Weighted clusters for the transverse-field Ising ferromagnet on the bilayer honeycomb lattice, J = (−1, −0.3), h = 2

Spins 1/2 with Pauli matrices X, Y, Z sit on the infinite bilayer honeycomb lattice. Its 2D cell has four sites (A1 to A4), and A2(−1,0) is A2 shifted by (−1,0) cells. Each cell's eight bonds form two symmetry classes:
class 1, J₁ = −1: A1–A2, A1–A2(−1,0), A1–A2(0,−1), A3–A4, A3–A4(1,0), A3–A4(0,1) (in a layer, making separate nets)
class 2, J₂ = −0.3: A1–A4, A2–A3 (rungs, making dimers)
H = Σ J ZᵢZⱼ − h Σ Xᵢ counts each bond once, with h = 2. Bound the ground-state energy per site, e.

Bounds are rounded outwards (lower ones down, upper ones up). Unless stated otherwise, gaps and percentages come from the printed numbers.

Let z₁, z₂ be the means of ⟨ZZ⟩ over each class and x that of ⟨X⟩ over the sites. Then e = −1.5 z₁ − 0.15 z₂ − 2x. A site's X term anticommutes with its half of its bonds, of norm 1.65. Their squares add, so e ≥ −√(2² + 1.65²) ≥ −2.5928.

Any state bounds e from above. These repeat a unit along the given cell vectors, perhaps with commuting or disjoint gates on top, so that interval arithmetic can evaluate them on the infinite lattice.
optimized unit | repeated by | e ≤
four unentangled spins | (1,0) (0,1) | −2.2560
four spins with 8 commuting gates exp(−iθSᶻSᶻ), one a bond, in local axes | (1,0) (0,1) | −2.2788
two 10-site clusters | (2,−3) (1,1) | −2.2724
two 10-site clusters joined by five 4-site gates | (2,−3) (1,1) | −2.2802

For Anderson's cluster bound, spread one cell's total couplings, −6 for z₁, −0.6 for z₂ and −8 for x, over the matching terms in a cluster, to make an operator W. Averaged over its symmetry copies, ⟨W⟩ = 4e in the ground state, so e ≥ λ/4 for its lowest eigenvalue λ. The weights can be tuned, and other terms added with weights that cancel over equivalent places, since neither changes that average. These are six of 38 clusters tried with tuned weights, each the best trade-off of bound and simplicity in its size range, except IV, picked as a weaker contrast:
I, A1 with its four neighbours: A1, A4, A2, A2(−1,0), A2(0,−1)
II, a class-1 bond with five of its six neighbours: A1, A2, A3, A1(1,0), A1(0,1), A2(−1,0), A2(0,−1)
III, a class-1 bond with its six neighbours: A1, A2, A3, A4, A1(1,0), A1(0,1), A2(−1,0), A2(0,−1)
IV, a class-2 bond with its six neighbours: A1, A4, A2, A3, A2(−1,0), A2(0,−1), A3(−1,0), A3(0,−1)
V, A1 with its four neighbours and six further sites: A1, A4, A2, A2(−1,0), A2(0,−1), A1(1,0), A1(−1,0), A1(0,1), A1(0,−1), A1(1,−1), A1(−1,1)
VI, A1 with its four neighbours and eight further sites: A1, A2, A4, A2(−1,0), A2(0,−1), A3(−1,0), A3(0,−1), A1(1,−1), A1(−1,1), A1(−1,0), A1(0,−1), A1(1,0), A1(0,1)

The table has certified lower bounds on e, with the number of free weights in brackets. The gap is from a row's best bound to the best trial state's energy, relative to that energy's magnitude, 2.2802.
cluster | sites | bonds by class | equal weights | tuned weights | added pair terms | added three-site terms | gap | seconds
I | 5 | 3+1 | −2.5039 | −2.3521 (2) | none free | none free | 3.2% | 0.1
II | 7 | 5+1 | −2.4530 | −2.3255 (6) | −2.3178 (22) | −2.3178 (83) | 1.6% | 1
III | 8 | 6+2 | −2.4245 | −2.3182 (4) | −2.3103 (14) | −2.3103 (51) | 1.3% | 1
IV | 8 | 6+4 | −2.4100 | −2.3347 (2) | −2.3339 (4) | −2.3338 (11) | 2.4% | 0.6
V | 11 | 9+1 | −2.4227 | −2.3040 (4) | −2.2980 (15) | −2.2977 (69) | 0.77% | 31
VI | 13 | 11+3 | −2.3994 | −2.2991 (13) | not run | not run | 0.83% | 12
On V, tuned weights close 83% of the gap from −2.4227, added pair terms 4.2% and added three-site terms 0.21%. The 7 sites of II beat the 8 of IV by 0.016.

Number the sites of V from 1 to 11. Each row's terms share its weight evenly.
for | terms | equal weight | mean in a ground state of that W | tuned weight
z₁ | 1–3, 1–4, 1–5 | −2 | 0.664 | −3.9
z₁ | 3–6, 3–8, 4–7, 4–11, 5–9, 5–10 | −4 | 0.525 | −2.1
z₂ | 1–2 | −0.6 | 0.527 | −0.6
x | 1 | −8/11 | 0.494 | −3
x | 2 | −8/11 | 0.837 | −0.3
x | 3, 4, 5 | −24/11 | 0.611 | −3.7
x | 6, 7, 8, 9, 10, 11 | −48/11 | 0.836 | −1
Equal weights let x be 0.494 on site 1 but 0.837 on the equivalent site 2. Tuning gives these two terms the weights −3.0 and −0.30, and both means become 0.716 in a mixture of the tuned W's lowest states. With these rounded weights, interval Cholesky factorization proves W ≥ −9.2164, so e ≥ −2.3041. The table's −2.3040 comes from a separate certificate, with the weights tuned to seven decimals.

That optimum still tells apart operators that the lattice makes equivalent. Added terms equalize the sets (a) and (b) in turn, each the best of up to four tried, using six of the eleven further free weights.
set | added terms | mean just before its turn | weight
(a) | Z₁Z₆, Z₁Z₈, Z₁Z₁₀, Z₁Z₇, Z₁Z₉, Z₁Z₁₁ | 0.456 | −1.5
(a) | Z₃Z₄, Z₄Z₅, Z₃Z₅ | 0.474 | 0.7
(a) | Z₇Z₁₁, Z₆Z₈, Z₉Z₁₀ | 0.534 | 0.8
(a) | Z₇Z₉, Z₆Z₁₀, Z₈Z₁₁ | 0.494 | 0
(b) | Y₁Y₆, Y₁Y₈, Y₁Y₁₀, Y₁Y₇, Y₁Y₉, Y₁Y₁₁ | −0.023 | −0.5
(b) | Y₃Y₄, Y₄Y₅, Y₃Y₅ | −0.021 | 0.2
(b) | Y₇Y₁₁, Y₆Y₈, Y₉Y₁₀ | 0.008 | 0.3
(b) | Y₇Y₉, Y₆Y₁₀, Y₈Y₁₁ | −0.006 | 0
The seven earlier weights are now −4.5, −1.5, −0.6, −4.4, −0.3, −2.7, −0.6. With this rounding, W ≥ −9.1938, so e ≥ −2.2985, a gain of 0.0056. With unrounded weights, the two steps bring 75% and 25% of the gain. The table's −2.2980 comes from a separate certificate, with all 15 free weights tuned to seven decimals.

The best lower bound is the table's entry for V with added three-site terms, whose certificate isn't printed. So −2.2977 ≤ e ≤ −2.2802, which is 0.0242 to 0.0417 below the unentangled state's −2.2560. Quantum Monte Carlo on 896 sites at temperature 1/10 gives an uncertified −2.2817 ± 0.0006, 91% of the way from the lower bound to the upper.
uncertified mean | optimum of cluster V | best trial state | difference × coefficient in e
z₁ | 0.5366 | 0.5906 | −0.0810
z₂ | 0.5088 | 0.5462 | −0.0056
x | 0.7082 | 0.6562 | 0.1040
The last column adds up to 0.0174, which differs from cluster V's gap of 0.0175 owing to rounding.

Retuning cluster V, without added terms, at other values of h gives these bounds, beside its uncertified means:
h | e ≥ | z₁ | z₂ | x
0.5 | −1.6881 | 0.98 | 0.98 | 0.15
1 | −1.8036 | 0.90 | 0.90 | 0.31
1.5 | −2.0029 | 0.77 | 0.76 | 0.49
2.5 | −2.7057 | 0.33 | 0.28 | 0.87
3 | −3.1572 | 0.23 | 0.18 | 0.93
4 | −4.1090 | 0.15 | 0.10 | 0.97
Used as a trial state at another h, the original ground state has energy e + (−x)(h − 2), which can't be below that row's bound. Since e ≤ −2.2802, h = 2.5 gives x ≤ (−2.7057 + 2.2802)/(−0.5) ≤ 0.851 and h = 1.5 gives x ≥ (−2.0029 + 2.2802)/0.5 ≥ 0.554.